Kerr modes with hopping on a star with four arms

The a are boson annihilation operators, with no limit on the numbers n = a†a. Enclose the lowest eigenvalue E₀ of
  (a) H = −2a₁†a₁ − 8a₂†a₂ − 8a₃†a₃ − 8a₄†a₄ − 8a₅†a₅ + 3a₁†²a₁² + a₂†²a₂² + a₃†²a₃² + a₄†²a₄² + a₅†²a₅² − (4a₁ + 8a₂ + 8a₃ + 8a₄ + 8a₅ + 2a₂†a₁ + 2a₃†a₁ + 2a₄†a₁ + 2a₅†a₁ + h.c.)
  (b) H = −4a₁†a₁ + a₂†a₂ + a₃†a₃ + a₄†a₄ + a₅†a₅ + a₁†²a₁² + a₂†²a₂² + a₃†²a₃² + a₄†²a₄² + a₅†²a₅² − (8a₁ + 8a₂ + 8a₃ + 8a₄ + 8a₅ + 4a₂†a₁ + 4a₃†a₁ + 4a₄†a₁ + 4a₅†a₁ + h.c.)
  (c) H = a₁†a₁ + a₂†a₂ + a₃†a₃ + a₄†a₄ + a₅†a₅ + 2a₁†²a₁² + 3a₂†²a₂² + 3a₃†²a₃² + 3a₄†²a₄² + 3a₅†²a₅² − (8a₁ + 8a₂ + 8a₃ + 8a₄ + 8a₅ + 3a₂†a₁ + 3a₃†a₁ + 3a₄†a₁ + 3a₅†a₁ + h.c.)

Bounds are rounded outwards (lower ones down, upper ones up). Percentages come from the rounded numbers as printed.

(a) With |A|² = A†A, put each term that changes the n's into a square:
  (1/3)|3a₁ − 2a₂|² = 3a₁†a₁ + (4/3)a₂†a₂ − (2a₂†a₁ + h.c.)
  (1/3)|3a₁ − 2a₃|² = 3a₁†a₁ + (4/3)a₃†a₃ − (2a₃†a₁ + h.c.)
  (1/3)|3a₁ − 2a₄|² = 3a₁†a₁ + (4/3)a₄†a₄ − (2a₄†a₁ + h.c.)
  (1/3)|3a₁ − 2a₅|² = 3a₁†a₁ + (4/3)a₅†a₅ − (2a₅†a₁ + h.c.)
  2|−2 + a₁|² = 8 + 2a₁†a₁ − (4a₁ + h.c.)
  (8/3)|−3 + a₂|² = 24 + (8/3)a₂†a₂ − (8a₂ + h.c.)
  (8/3)|−3 + a₃|² = 24 + (8/3)a₃†a₃ − (8a₃ + h.c.)
  (8/3)|−3 + a₄|² = 24 + (8/3)a₄†a₄ − (8a₄ + h.c.)
  (8/3)|−3 + a₅|² = 24 + (8/3)a₅†a₅ − (8a₅ + h.c.)
Since a†²a² = n(n − 1), what is left is −104 and a function of each whole number n:
  3n₁(n₁ − 1) − 16n₁ ≥ −30, at n₁ = 3
  n₂(n₂ − 1) − 12n₂ ≥ −42, at n₂ = 6
  n₃(n₃ − 1) − 12n₃ ≥ −42, at n₃ = 6
  n₄(n₄ − 1) − 12n₄ ≥ −42, at n₄ = 6
  n₅(n₅ − 1) − 12n₅ ≥ −42, at n₅ = 6
The squares are nonnegative, so adding all this gives E₀ ≥ −302.

For an upper bound, take coherent states with α = (1.5, 2.5, 2.5, 2.5, 2.5), which replace each a and a† by its α. Then ⟨H⟩ = −2·2.25 − 8·6.25 − 8·6.25 − 8·6.25 − 8·6.25 + 3·5.0625 + 39.0625 + 39.0625 + 39.0625 + 39.0625 − 8·1.5 − 16·2.5 − 16·2.5 − 16·2.5 − 16·2.5 − 4·3.75 − 4·3.75 − 4·3.75 − 4·3.75 = −265.0625.

Hence −302 ≤ E₀ ≤ −265.0625, a gap of 14% of the trial energy's depth below the vacuum (at 0).

(b) Take
  (1/3)|3a₁ − 4a₂|² = 3a₁†a₁ + (16/3)a₂†a₂ − (4a₂†a₁ + h.c.)
  (1/3)|3a₁ − 4a₃|² = 3a₁†a₁ + (16/3)a₃†a₃ − (4a₃†a₁ + h.c.)
  (2/3)|2a₁ − 3a₄|² = (8/3)a₁†a₁ + 6a₄†a₄ − (4a₄†a₁ + h.c.)
  (2/3)|2a₁ − 3a₅|² = (8/3)a₁†a₁ + 6a₅†a₅ − (4a₅†a₁ + h.c.)
  (8/3)|−3 + a₁|² = 24 + (8/3)a₁†a₁ − (8a₁ + h.c.)
  4|−2 + a₂|² = 16 + 4a₂†a₂ − (8a₂ + h.c.)
  4|−2 + a₃|² = 16 + 4a₃†a₃ − (8a₃ + h.c.)
  4|−2 + a₄|² = 16 + 4a₄†a₄ − (8a₄ + h.c.)
  4|−2 + a₅|² = 16 + 4a₅†a₅ − (8a₅ + h.c.)
What is left is −88 and
  n₁(n₁ − 1) − 18n₁ ≥ −90, at n₁ = 9
  n₂(n₂ − 1) − (25/3)n₂ ≥ −65/3, at n₂ = 5
  n₃(n₃ − 1) − (25/3)n₃ ≥ −65/3, at n₃ = 5
  n₄(n₄ − 1) − 9n₄ ≥ −25, at n₄ = 5
  n₅(n₅ − 1) − 9n₅ ≥ −25, at n₅ = 5
So E₀ ≥ −814/3 ≥ −271.3334.

For an upper bound, take coherent states with α = (3, 2, 2, 2, 2). Then ⟨H⟩ = −4·9 + 4 + 4 + 4 + 4 + 81 + 16 + 16 + 16 + 16 − 16·3 − 16·2 − 16·2 − 16·2 − 16·2 − 8·6 − 8·6 − 8·6 − 8·6 = −243.

Hence −271.3334 ≤ E₀ ≤ −243, a gap of 12% of the trial energy's depth below the vacuum (at 0).

(c) Take
  (1/4)|3a₁ − 4a₂|² = (9/4)a₁†a₁ + 4a₂†a₂ − (3a₂†a₁ + h.c.)
  (1/4)|3a₁ − 4a₃|² = (9/4)a₁†a₁ + 4a₃†a₃ − (3a₃†a₁ + h.c.)
  (1/4)|3a₁ − 4a₄|² = (9/4)a₁†a₁ + 4a₄†a₄ − (3a₄†a₁ + h.c.)
  (1/4)|3a₁ − 4a₅|² = (9/4)a₁†a₁ + 4a₅†a₅ − (3a₅†a₁ + h.c.)
  4|−2 + a₁|² = 16 + 4a₁†a₁ − (8a₁ + h.c.)
  (4/3)|−3 + 2a₂|² = 12 + (16/3)a₂†a₂ − (8a₂ + h.c.)
  (4/3)|−3 + 2a₃|² = 12 + (16/3)a₃†a₃ − (8a₃ + h.c.)
  (4/3)|−3 + 2a₄|² = 12 + (16/3)a₄†a₄ − (8a₄ + h.c.)
  (4/3)|−3 + 2a₅|² = 12 + (16/3)a₅†a₅ − (8a₅ + h.c.)
What is left is −64 and
  2n₁(n₁ − 1) − 12n₁ ≥ −24, at n₁ = 3
  3n₂(n₂ − 1) − (25/3)n₂ ≥ −32/3, at n₂ = 2
  3n₃(n₃ − 1) − (25/3)n₃ ≥ −32/3, at n₃ = 2
  3n₄(n₄ − 1) − (25/3)n₄ ≥ −32/3, at n₄ = 2
  3n₅(n₅ − 1) − (25/3)n₅ ≥ −32/3, at n₅ = 2
So E₀ ≥ −392/3 ≥ −130.6667.

For an upper bound, take coherent states with α = (1.8, 1.2, 1.2, 1.2, 1.2). Then ⟨H⟩ = 3.24 + 1.44 + 1.44 + 1.44 + 1.44 + 2·10.4976 + 3·2.0736 + 3·2.0736 + 3·2.0736 + 3·2.0736 − 16·1.8 − 16·1.2 − 16·1.2 − 16·1.2 − 16·1.2 − 6·2.16 − 6·2.16 − 6·2.16 − 6·2.16 = −102.5616.

Hence −130.6667 ≤ E₀ ≤ −102.5616, a gap of 27% of the trial energy's depth below the vacuum (at 0).